Quantum bond vibrations in a C₂₇H₁₅⁺ skeleton with seven six-membered rings

In a Su–Schrieffer–Heeger model without Coulomb terms, 26 π electrons in all, each of spin ½, move on 27 carbon atoms, bonded along 1–2–3–4–5–6–1, 3–23–22–11–12–13–14–15–16–17–18–13, 4–10–11, 5–7–8–9–10, 7–27–26–25–24–8, 9–14, 12–19–20–21–22. The one-electron matrix h has −t on each of the 33 bonds, and each t is the coordinate of its own untruncated oscillator, with the potential (t − 1)²/κ and the quantum ω. In units of an unstrained bond's hopping, κ = 0.8 and ω = 0.2. Enclose the ground energy E, counted from the free oscillators' zero-point energy.

Bounds are rounded outwards (lower ones down, upper ones up), and both terms of a bond's energy are rounded so as to lower it. The tables' gaps come from the printed numbers.

At t = 1, det(x + h) = x(x − 1)³(x + 1)³(x⁴ + x³ − 5x² − 3x + 4)(x⁴ − x³ − 5x² + 3x + 4)(x¹² − 19x¹⁰ + 136x⁸ − 466x⁶ + 795x⁴ − 615x² + 148). The occupied Hückel levels are −2.668, −2.278, −2.176, −1.891, −1.662, −1.526, −1.317, −1.281, −1.000, −1.000, −1.000, −0.705, −0.645, which before rounding give −38.299. A Lewis structure that doubles 1–6, 3–23, 4–5, 7–27, 8–24, 9–10, 11–22, 12–19, 13–18, 14–15, 16–17, 20–21, 25–26, at t = 1.8, gives E ≤ −13·2.8 = −36.4.

At any geometry the electrons' energy is at least −tr|X| − μ, with X = h − μ, and tr|X| ≤ tr(A + XA⁻¹X)/2 for every matrix A > 0. That is quadratic in the t's, so H lies above a set of softened harmonic oscillators. For μ = 0 and a diagonal A, each atom adds −A/2. A bond gains −ct², with c the mean of 1/A on its two atoms, and its ground energy is −c/(1 − κc) + (ω/2)(√(1 − κc) − 1).
A = 2.4, as in McClelland's bound, gives E ≥ −27·1.2 − 33(0.625 + 0.0184) = −53.6322. Better, take A = 2.2 on the 15 atoms with two bonds and 2.6 on the twelve atoms with three bonds:
ten bonds of type 2–2: c = 5/11, 1 − κc = 7/11, energy −0.7143 − 0.0203
ten bonds of type 2–3: c = 60/143, 1 − κc = 95/143, energy −0.6316 − 0.0185
13 bonds of type 3–3: c = 5/13, 1 − κc = 9/13, energy −0.5556 − 0.0168
So E ≥ −(15·2.2 + 12·2.6)/2 − 10·0.7346 − 10·0.6501 − 13·0.5724 = −53.3882.

From above, relaxing the bonds to t = 1 + κp, with p the bond order, moves the levels to −3.82, −3.32, −3.18, −2.84, −2.45, −2.24, −1.94, −1.89, −1.51, −1.48, −1.45, −1.08, −1.00, at an elastic cost of 9.066. From the unrounded levels, that determinant gives E ≤ −47.348, and mixing in states with one phonon and one electron–hole pair gives E ≤ −47.571 (50 ms). The unrounded levels' HOMO–LUMO gap goes from 0.645 to 1.004. The tables give upper minus lower bound relative to the upper bound's gain over Hückel, here 9.272. The choice A = |X|, with μ at the Fermi level, makes the inequality exact at one geometry. At the relaxed one its diagonal is 2.06, 1.92, 2.33, 2.24, 2.27, 1.93, 2.26, 2.29, 2.17, 2.26, 2.24, 2.27, 2.26, 2.29, 1.98, 2.03, 2.02, 1.99, 1.93, 2.06, 1.92, 2.33, 1.82, 1.98, 2.03, 2.02, 1.99. The first two rows are worked above, and each later bound is a separate certificate with a full matrix A.
A | E ≥ | gap
a number | −53.6322 | 65%
by number of bonds | −53.3882 | 63%
|X| with every t ≈ 1.46 | −48.559 | 11%
|X| at the relaxed geometry | −48.407 | 9.0%
optimized (60 ms) | −48.326 | 8.1%

At the relaxed geometry the comparison potential touches the true one and is convex, so for classical nuclei that geometry is the global minimum (to 10⁻⁶ in energy). The optimized A leaves frequencies of 0.56 to 0.83 times ω. Against the determinant it loses 0.978, 4.7% of that in the potential's minimum and 95.3% in zero-point energy, while the phonon admixture gains 0.223. Uncertified:
bonds | Hückel p | relaxed t | mean t in the lower bound
1–2, 17–18, 20–21, 26–27 | 0.69 | 1.56 | 1.55
1–6, 19–20 | 0.65 | 1.51 | 1.50
2–3, 21–22 | 0.55 | 1.43 | 1.42
3–4, 11–22 | 0.51 | 1.41 | 1.40
3–23, 22–23 | 0.58 | 1.46 | 1.46
4–5, 11–12 | 0.55 | 1.45 | 1.43
4–10, 10–11 | 0.51 | 1.40 | 1.40
5–6, 12–19 | 0.60 | 1.50 | 1.48
5–7, 12–13 | 0.44 | 1.32 | 1.33
7–8, 13–14 | 0.54 | 1.45 | 1.44
7–27, 13–18 | 0.60 | 1.48 | 1.47
8–9, 9–14 | 0.48 | 1.37 | 1.37
8–24, 14–15 | 0.58 | 1.46 | 1.45
9–10 | 0.56 | 1.47 | 1.45
15–16, 24–25 | 0.70 | 1.57 | 1.56
16–17, 25–26 | 0.63 | 1.49 | 1.48

one change | range of relaxed t | E ≥, relaxed A | E ≥, optimized A | E ≤ | gap
ω = 0.03 | as above | −47.508 | −47.503 | −47.386 | 1.3%
ω = 0.3 | as above | −48.936 | −48.783 | −47.665 | 12%
ω = 0.5 | as above | −49.993 | −49.656 | −47.829 | 19%
ω = 1 | as above | −52.638 | −51.683 | −48.153 | 36%
κ = 0.1 | 1.04 to 1.07 | −39.586 | −39.582 | −39.468 | 9.8%
κ = 0.2 | 1.09 to 1.14 | −40.863 | −40.852 | −40.633 | 9.4%
κ = 0.3 | 1.13 to 1.21 | −42.133 | −42.114 | −41.794 | 9.2%
κ = 1.2 | 1.47 to 1.87 | −53.394 | −53.227 | −52.173 | 7.6%
κ = 1.5 | 1.57 to 2.10 | unstable | −56.885 | −55.621 | 7.3%